A spin-8 Bose gas with collision energies 4, 6, 5, 4, 6, 0, 1, 1, 3: bounds for all particle numbers

N bosons of spin f = 8 share one spatial mode, so each has 17 states. With n_F the number of pairs of total spin F = 0, 2, 4, 6, 8, 10, 12, 14, 16,
H = 4 n₀ + 6 n₂ + 5 n₄ + 4 n₆ + 6 n₈ + n₁₂ + n₁₄ + 3 n₁₆.
Bound the ground-state energy E_N for every N, and the energy per pair e = lim 2E_N/N².

Bounds are rounded outwards (lower ones down, upper ones up), and the certificate's constant and x_F terms down. Gaps and percentages come from the printed numbers.

The energy per pair is linear in the fractions x_F of pairs with each F, and any condensate bounds it from above. In one Zeeman state the x_F are squared Clebsch–Gordan coefficients, and the energies are about 3 for |8⟩, 2.032 for |7⟩, 1.801 for |6⟩, 1.416 for |5⟩, 2.617 for |4⟩, 2.640 for |3⟩, 2.859 for |2⟩, 3.057 for |1⟩ and 2.986 for |0⟩. The lowest has x = (0, 0, 0, 0, 0, 286/1035, 364/2001, 91/465, 2800/8091). Among all superpositions of two Zeeman states, the following have the two lowest interior minima. The state √p |7⟩ + √(1 − p) |2⟩ has at most (63/31) p² + 2.8588 (1 − p)² + 1.4592 p(1 − p), which is at most 1.538 at p = 31/50. The state √p |6⟩ + √(1 − p) |3⟩ has at most (1619/899) p² + 2.6399 (1 − p)² + 2.5763 p(1 − p), which is at most 1.660 at p = 29/40. Varying all 17 amplitudes gives e ≤ 1.416, with x ≈ (0, 0, 0, 0, 0.00002, 0.27570, 0.18122, 0.19736, 0.34570).

For k = 1, …, 16, the rank-k multipole's square, N + 2 Σ R_k(F) n_F with the 6j symbol R_k(F) = 17{8 8 F; 8 8 k}, isn't negative. So G_k = Σ R_k(F) x_F ≥ −1/(N − 1), which tends to 0. Minimizing over the x_F under such conditions bounds e from below. Start from e ≥ 0 at x₁₀ = 1, and each time impose the violated one that gains most. Only the closest runners-up are named, and bounds come from the unrounded minima.
1. G₂ = (2280 x₀ + 1999 x₂ + 1390 x₄ + 565 x₆ − 300 x₈ − 965 x₁₀ − 1126 x₁₂ − 415 x₁₄ + 1600 x₁₆)/2280 is −0.423 there. Imposing G₂ ≥ 0 gives e ≥ 1.128, at x₁₀ = 320/513 and x₁₆ = 193/513. In its place, G₅ (which was −0.33) would give 0.596, G₉ (which was −0.30) would give 0.509 and G₁ (which was −0.24) would give 0.340.
2. G₉ = (−17480 x₀ + 5175 x₂ + 690 x₄ − 3915 x₆ + 5084 x₈ − 5309 x₁₀ + 5110 x₁₂ + 2761 x₁₄ + 64 x₁₆)/17480 is −0.188 there. Imposing G₉ ≥ 0 gives e ≥ 1.298, at x₁₀ ≈ 0.25045, x₁₄ ≈ 0.47523 and x₁₆ ≈ 0.27432. In its place, G₅ (which was −0.14) would give 1.294, G₁₀ (which was −0.076) would give 1.144 and G₆ (which was −0.028) would give 1.135.
3. G₃ = (−1596 x₀ − 1211 x₂ − 469 x₄ + 301 x₆ + 714 x₈ + 505 x₁₀ − 231 x₁₂ − 735 x₁₄ + 784 x₁₆)/1596 is −0.0049 there. Imposing G₃ ≥ 0 gives e ≥ 1.301, at x₁₀ ≈ 0.251, x₁₂ ≈ 0.006, x₁₄ ≈ 0.466 and x₁₆ ≈ 0.277.
All 16 now hold. As Σ x_F = 1,
4 x₀ + 6 x₂ + 5 x₄ + 4 x₆ + 6 x₈ + x₁₂ + x₁₄ + 3 x₁₆ ≥ 1.3018 + 1.863 G₂ + 2.499 G₉ + 0.7764 G₃ + 4.1106 x₀ + 2.914 x₂ + 2.6919 x₄ + 2.6498 x₆ + 3.8691 x₈,
so for every N, 1.3018 N(N − 1) − 5.1384 N ≤ 2E_N ≤ 1.416 N(N − 1). This certificate is rounded.

Unrounded, the best condensate has, for k ≤ 8, G₁ ≈ 0.35, G₂ ≈ 0.00048, G₃ ≈ 0.14, G₄ ≈ 0.17, G₅ ≈ 0.023, G₆ ≈ 0.032, G₇ ≈ 0.12, G₈ ≈ 0.075. With its energy rounded up to 1.416, the excess of 0.1142 over 1.3018 comes from the certificate's terms (multiplier times value in the unrounded state), led by 0.7764·0.140 for G₃ (95%) and 2.499·0.00169 for G₉ (4%).

Any q of the bosons have at least the q-particle ground energy, so that energy per pair also bounds e. It can be taken for the plain H, or after subtracting the best multiples of the G_k.
q | levels | e ≥, plain | e ≥, with G_k | gap | time
2 | 9 | 0.000 | 1.301 | 10% | 2 ms
3 | 41 | 0.701 | 1.301 | 10% | 0.1 s
4 | 177 | 0.882 | 1.301 | 10% | 0.3 s
Gaps are shares of 386/153 − 1.416, the gain over the mean pair energy. So 1.301 ≤ e ≤ 1.416. With the energy capped at that upper bound, the linear program proves that the optimal condensate has x₀ ≤ 0.014 and a spin per boson, √(72 G₁), of 4.73 to 5.68.

At finite N, the bounds on E_N are:
N | ≥ (same certificate) | ≥ (linear program at this N) | ≤ (diagonalization) | ≤ (condensate)
4 | −2.5 | 1.4 | 5.3 | 8.5
5 | 0.1 | 4.6 | 10.4 | 14.2
6 | 4.1 | 9.5 | 16.5 | 21.3
8 | 15.8 | 23.0 | 33.3 | 39.7